Error bounds on the double occupancy of H in PH₂⁻

PH₂⁻ lies in the yz plane, with z pointing from P along the bisector of its two equal bonds. It has P–H = 1.45 Å and ∠HPH = 91°. Ĥ is the Coulomb Hamiltonian of 8 electrons (10 more are frozen) in 6 orbitals: 4a₁² 2b₂² 5a₁² 2b₁² of Hartree–Fock (RHF) in aug-cc-pVDZ, and the 2 virtual combinations closest to the STO-3G space. Its rounded integrals define a finite-basis problem, not the continuum one. Energies are in mEh, with totals counted from E(RHF) = −341.877 Eh. The Fock levels are 4a₁ −557 (66% on P), 2b₂ −261 (62% on H), 5a₁ −166 (77% on P), 2b₁ −45, 3b₂ 626 (62% on P) and 6a₁ 715 (56% on P). Percentages are uncertified weights of orbitals on sets of like atoms and, below, of vectors in excitations i → a of the RHF determinant (only the largest are listed).

ψ is the lowest of 37 ¹A₁ states (in C₂v), and A is the double occupancy of H, n↑n↓ in its atomic 1s orbital, averaged over the 2 such atoms. Operators are projected on these states. Atomic orbitals are the valence STO-3G functions, projected on the active orbitals and Löwdin-orthogonalized. Enclose ⟨A⟩ in ψ from the means E, a and standard deviations σ, Δ of Ĥ, A in trial states φ: the normalized Møller–Plesset wavefunctions through a given order. A sharp floor under the second level may be used. Bounds are rounded outwards. Widths are taken from the printed bounds; other table entries, intermediate steps and diagnostics use unrounded values.

As an exception, ratios quoted in the text come from the printed numbers. Bounds on sin θ and the margin after ± are rounded up, and the worst-case cos θ down.

On the ¹A₁ states, verified factorizations give A₋ = 0 ≤ A ≤ A₊ = 1. The determinant's Δ² = 0.336² is 36% 2b₂ → 3b₂, 23% 4a₁ → 6a₁ and 15% 5a₁ → 6a₁, and its σ² = 196² is 20% 2b₂ 5a₁ → 3b₂ 6a₁, 17% 2b₂² → 3b₂² and 15% 4a₁ 2b₂ → 3b₂ 6a₁. The second ¹A₁ level (58% 5a₁ → 6a₁), rounded down, is β = 524. A verified Cholesky factorization of Ĥ − β plus a rank-one term proves that only ψ lies below it (this step needs the whole matrix, and is not timed below).

Write ψ = φ cos θ + χ sin θ, with χ ⊥ φ. Any admixture of levels above β adds to the spread of φ's energy, so (Temple, Eckart) tan θ ≤ σ/(β − E), which for order 1 is 66.51/(524 + 26.1): at worst, sin θ = 0.1201 and cos θ = 0.9927. If B ⪰ 0 has mean b in φ, Cauchy–Schwarz gives ⟨B⟩ ≥ ⟨ψ|B|φ⟩²/b ≥ (b cos θ − Δ sin θ)²/b for a positive bracket (Weinhold). Here a = 0.315 and Δ = 0.3239. For B = A the bracket is 0.315×0.9927 − 0.3239×0.1201 = 0.274, so ⟨A⟩ ≥ 0.274²/0.315 ≈ 0.23. For B = 1 − A the bracket is 0.685×0.9927 − 0.3239×0.1201 = 0.641, so ⟨A⟩ ≤ 1 − 0.641²/0.685 ≈ 0.41. Without Δ, the bound a ± (A₊ − A₋) sin θ = 0.315 ± 0.121 is 1.3 times as wide.

The same steps for each trial state, with the milliseconds taken to find it, give:
φ | dimension | ms | E | σ | a | Δ | sin θ ≤ | lower | upper
RHF | 1 | <0.1 | 0.0 | 196 | 0.346 | 0.336 | 0.351 | 0.12 | 0.63
order 1 | 18 | <0.1 | −26.1 | 66.5 | 0.315 | 0.324 | 0.121 | 0.23 | 0.41
order 2 | 37 | <0.1 | −29.1 | 25.3 | 0.303 | 0.320 | 0.0458 | 0.273 | 0.334
order 3 | 37 | <0.1 | −29.6 | 9.96 | 0.298 | 0.318 | 0.0180 | 0.286 | 0.310
order 4 | 37 | <0.1 | −29.6 | 3.95 | 0.2961 | 0.318 | 0.00714 | 0.2915 | 0.3007
order 6 | 37 | 0.1 | −29.6 | 0.625 | 0.2952 | 0.318 | 0.00113 | 0.2944 | 0.2959
order 8 | 37 | 0.2 | −29.6 | 0.101 | 0.29503 | 0.317 | 0.000182 | 0.29491 | 0.29515

The RHF value, 0.345965, is first excluded by order 2, and order 8 proves that correlation in this space lowers ⟨A⟩ by 0.05081 to 0.05106. The width at order 8 is 0.47% of 0.0510, the distance from RHF's 0.3460 to the uncertified true 0.2950.

Diagonalization (uncertified) gives E₀ = −29.63 and ⟨A⟩ = 0.295017, and locates the slack. For some of the trial states, the table compares the bound on sin θ that an exact E₀ would allow with the true value, and then shows what the error χ is made of and how much it changes ⟨A⟩:
φ | E − E₀ | Eckart's √((E − E₀)/(β − E₀)) | true sin θ | χ | unsigned cosine of χ and (A − a)φ | linear term, sin 2θ ⟨χ, Aφ⟩ | ⟨A⟩ − a
order 1 | 3.6 | 0.081 | 0.055 | 91% doubles | 0.57 | −0.020 | −0.020
order 2 | 0.50 | 0.031 | 0.021 | 82% doubles | 0.59 | −0.0079 | −0.0079
order 3 | 0.075 | 0.012 | 0.0081 | 75% doubles | 0.58 | −0.0030 | −0.0030
order 4 | 0.011 | 0.0046 | 0.0032 | 68% doubles | 0.54 | −0.0011 | −0.0011
order 6 | 0.00028 | 0.00071 | 0.00050 | 58% doubles | 0.43 | −0.00013 | −0.00013

At order 2, the bound on sin θ is 2.2 times the truth: it allows for an error only 554 above E₀, while the root-mean-square excitation is 1220.

With order 8's sin θ ≤ 0.000182, other observables are bounded too:
observable | range | RHF | a | Δ | lower | upper
spatial extent, Σr² over the 8 active electrons, about the centre of nuclear charge (in a₀²) | [46.9, 73.8] | 63.3532 | 63.2258 | 5.20 | 63.2239 | 63.2278
P–H midpoint density, the density of all electrons halfway between those nuclei, averaged over the 2 such bonds (in a₀⁻³) | [0.008, 0.216] | 0.1357 | 0.136090 | 0.0472 | 0.136072 | 0.136107

Varying ∠HPH, with new orbitals, order 8 gives:
∠HPH | β − E | σ | sin θ ≤ | range | a | Δ | lower | upper
91° | 554 | 0.101 | 0.000182 | [0, 1] | 0.29503 | 0.317 | 0.29491 | 0.29515
120° | 440 | 0.109 | 0.000249 | [0, 1] | 0.27910 | 0.313 | 0.27894 | 0.27926
140° | 329 | 0.143 | 0.000434 | [0, 1] | 0.25385 | 0.303 | 0.25358 | 0.25411
160° | 221 | 0.302 | 0.00138 | [0, 1] | 0.2093 | 0.283 | 0.2085 | 0.2101

So ⟨A⟩ falls at each step from 91° to 160°.